Temple and Schur bounds for Cr₅ as a 5-site fragment of the square lattice

All 5 sites are Cr³⁺ (s = 3/2). H = Σ J Sᵢ·Sⱼ over 5 bonds (model values, cm⁻¹):
J = 16 on 1–2
J = 12 on 1–4, 2–3
J = 10 on 2–5, 4–5
Bound E(S), the lowest energy of total spin S, and find the ground state's spin.

Bounds are rounded outwards (lower ones down, upper ones up), and the squared elements w and the terms of Schur's sum are rounded up. Errors and differences come from the printed numbers.

With S(…) summing spins, H is H₀ = 10 S(1,5)·S₄ + 10 S(1,3,4,5)·S₂ plus V = 6 S₁·S₂ + 2 S₁·S₄ + 2 S₂·S₃ − 10 S₂·S₄. If S(1,5), S(1,4,5) and S(1,3,4,5) have spins a, b and c, H₀ has Kambe's levels ε = −5 a(a+1) + 5 b(b+1) − 5 c(c+1) + 5 S(S+1) − 37.5. Piece by piece,
  2 S₁·S(2,4) ≥ −2×(3/2)×(3 + 1) = −12
  2 S₂·S(1,3) ≥ −2×(3/2)×(3 + 1) = −12
  2 S₁·S₂ ≥ −2×(3/2)×(3/2 + 1) = −7.5
  −10 S₂·S₄ ≥ −10×(3/2)×(3/2) = −22.5
Pairs in several pieces get their full J: 3×2 = 6 on 1–2. So V ≥ −12 − 12 − 7.5 − 22.5 = −54.

By Weyl, a sector's nth level is at least its nth ε − 54; ρ is this bound for n = 2. Its first Kambe state has ⟨H⟩ = η ≥ E, where each bond of V adds J × projection factors × the dot product of the groups it joins. V's squared elements w to other states follow from 6j symbols, and only nonzero ones are listed. Temple gives E ≥ η − Σw/(ρ − η) if η < ρ. The Schur complement gives E ≥ L if L < ρ and Σ w/(ε − 54 − L) ≤ η − L.

S = 3/2, 34 multiplets: (a, b, c) = (3, 3/2, 3) at ε = −120, (3, 5/2, 3) at −95, (3, 3/2, 2) at −90, (2, 3/2, 3) at −90, …
  η = −120 + 6×(2/5)×(−6) + 2×(1/2)×(−6) + 2×(1/2)×(−6) − 10×(−3/10)×(−6) = −164.4, and ρ = −149.
  To (3, 5/2, 3) at −95: w = (6 + 2×10)²×6/25 = 162.24
  To (3, 3/2, 2) at −90: w = (4×6 − 5×2 + 3×10)²×63/2000 = 60.984
  To (2, 3/2, 3) at −90: w = (4×6 − 5×2)²×63/2000 = 6.174
  To (2, 1/2, 2) at −75: w = 6²×441/800 = 19.845
  To (3, 5/2, 2) at −65: w = (6 + 2×10)²×3/500 = 4.056
  To (2, 5/2, 3) at −65: w = 6²×3/500 = 0.216
  To (2, 3/2, 2) at −60: w = 6²×441/10000 = 1.5876
  To (2, 5/2, 2) at −35: w = 6²×3/20000 = 0.0054
  Temple: E ≥ −164.4 − 255.108/15.4 ≥ −180.97, worse than Weyl's −174.
  Schur: L = −173.76 works, as 162.24/24.76 + 60.984/29.76 + 6.174/29.76 + 19.845/44.76 + 4.056/54.76 + 0.216/54.76 + 1.5876/59.76 + 0.0054/84.76 ≤ 6.5526 + 2.0492 + 0.2075 + 0.4434 + 0.0741 + 0.004 + 0.0266 + 0.0001 = 9.3575 ≤ 9.36.

S = 1/2, 20 multiplets: (a, b, c) = (3, 3/2, 2) at ε = −105, (2, 1/2, 2) at −90, (3, 3/2, 1) at −85, (3, 5/2, 2) at −80, …
  η = −105 + 6×(2/5)×(−9/2) + 2×(1/2)×(−6) + 2×(1/2)×(−9/2) − 10×(−3/10)×(−9/2) = −139.8, and ρ = −144.
  To (2, 1/2, 2) at −90: w = 6²×567/640 < 31.894
  To (3, 3/2, 1) at −85: w = (4×6 − 5×2 + 3×10)²×3/100 = 58.08
  To (3, 5/2, 2) at −80: w = (6 + 2×10)²×189/400 = 319.41
  To (2, 3/2, 2) at −75: w = (3×6 − 5×2)²×63/2000 = 2.016
  To (2, 1/2, 1) at −70: w = 6²×21/128 < 5.9063
  To (3, 5/2, 1) at −60: w = (6 + 2×10)²×3/400 = 5.07
  To (2, 3/2, 1) at −55: w = 6²×21/500 = 1.512
  To (2, 5/2, 2) at −50: w = 6²×189/16000 = 0.42525
  To (2, 5/2, 1) at −30: w = 6²×3/16000 = 0.00675
  Temple fails, as η ≥ ρ.
  Schur: L = −158.45 works, as 31.894/14.45 + 58.08/19.45 + 319.41/24.45 + 2.016/29.45 + 5.9063/34.45 + 5.07/44.45 + 1.512/49.45 + 0.42525/54.45 + 0.00675/74.45 ≤ 2.2072 + 2.9862 + 13.0639 + 0.0685 + 0.1715 + 0.1141 + 0.0306 + 0.0079 + 0.0001 = 18.65 ≤ 18.65.

S = 5/2, 36 multiplets: (a, b, c) = (3, 5/2, 4) at ε = −110, (3, 3/2, 3) at −95, (2, 5/2, 4) at −80, (3, 7/2, 4) at −75, …
  η = −110 + 6×(17/56)×(−15/2) + 2×(1/2)×(−7/2) + 2×(3/8)×(−15/2) − 10×(1/56)×(−15/2) = −7361/56, between −131.447 and −131.446, and ρ = −149.
  To (3, 3/2, 3) at −95: w = (6 + 2×10)²×27/56 < 326
  To (2, 5/2, 4) at −80: w = (15×6 − 28×2)²×1/490 < 2.36
  To (3, 7/2, 4) at −75: w = (6 + 2×10)²×6075/50176 < 81.85
  To (3, 5/2, 3) at −70: w = (17×6 − 35×2 − 10)²×81/87808 < 0.4465
  To (2, 3/2, 3) at −65: w = 6²×27/40 = 24.3
  To (2, 7/2, 4) at −45: w = 6²×81/50176 < 0.05812
  To (2, 5/2, 3) at −40: w = 6²×81/3430 < 0.8502
  To (3, 7/2, 3) at −35: w = (6 + 2×10)²×675/351232 < 1.3
  To (2, 7/2, 3) at −5: w = 6²×9/351232 < 0.0009225
  Temple fails, as η ≥ ρ.
  Schur: L = −161.27 works, as 326/12.27 + 2.36/27.27 + 81.85/32.27 + 0.4465/37.27 + 24.3/42.27 + 0.05812/62.27 + 0.8502/67.27 + 1.3/72.27 + 0.0009225/102.27 ≤ 26.569 + 0.087 + 2.537 + 0.012 + 0.575 + 0.001 + 0.013 + 0.018 + 0.001 = 29.813 ≤ 29.823.

S = 7/2, 30 multiplets: (a, b, c) = (3, 7/2, 5) at ε = −90, (3, 5/2, 4) at −75, (3, 3/2, 3) at −60, (2, 7/2, 5) at −60, …
  η = −90 + 6×(4/15)×(−9) + 0 + 2×(3/10)×(−9) − 10×(1/6)×(−9) = −94.8, and ρ = −129.
  To (3, 5/2, 4) at −75: w = (6 + 2×10)²×33/64 < 348.6
  To (2, 7/2, 5) at −60: w = (2×6 − 5×2)²×27/400 = 0.27
  To (2, 5/2, 4) at −45: w = 6²×33/40 = 29.7
  To (3, 9/2, 5) at −45: w = (6 + 2×10)²×9/200 = 30.42
  To (3, 7/2, 4) at −40: w = (8×6 − 21×2 − 5×10)²×11/3600 < 5.916
  To (2, 7/2, 4) at −10: w = 6²×11/1200 = 0.33
  To (3, 9/2, 4) at 5: w = (6 + 2×10)²×7/14400 < 0.3287
  Temple fails, as η ≥ ρ.
  Schur: L = −137.51 works, as 348.6/8.51 + 0.27/23.51 + 29.7/38.51 + 30.42/38.51 + 5.916/43.51 + 0.33/73.51 + 0.3287/88.51 ≤ 40.964 + 0.012 + 0.772 + 0.79 + 0.136 + 0.005 + 0.004 = 42.683 ≤ 42.71.

Diagonalization certifies −168.2297 ≤ E(3/2) ≤ −168.2296. Errors from that upper end, relative to η − E ≈ −164.4 + 168.2296 = 3.8296, with Schur and Ritz keeping the lowest Kambe states exactly:
  Weyl: ≥ −174 (151%)
  Temple: ≥ −180.97 (333%)
  1 state: ≥ −173.76 (144%), ≤ −164.4 (100%)
  2 states: ≥ −169.11 (23%), ≤ −167.39 (22%)
  4 states: ≥ −168.62 (10%), ≤ −167.80 (11%)
  5 states: ≥ −168.55 (8.4%), ≤ −167.99 (6.3%)
  9 states: ≥ −168.37 (3.7%), ≤ −168.10 (3.4%)
  17 states: ≥ −168.2394 (0.26%), ≤ −168.219 (0.28%)
Second-order perturbation theory, −164.4 − 162.24/25 − 60.984/30 − 6.174/30 − 19.845/45 − 4.056/55 − 0.216/55 − 1.5876/60 − 0.0054/85 ≈ −173.67, is too low by 142% of η − E.

For other spins Weyl gives E(9/2) ≥ −114 from (3, 9/2, 6), E(11/2) ≥ −59 from (3, 9/2, 6), E(13/2) ≥ 6 from (3, 9/2, 6), and no less for the rest. So S = 3/2 is lowest, by between −161.27 + 168.2296 = 6.9596 and −139.8 + 168.2297 = 28.4297 cm⁻¹.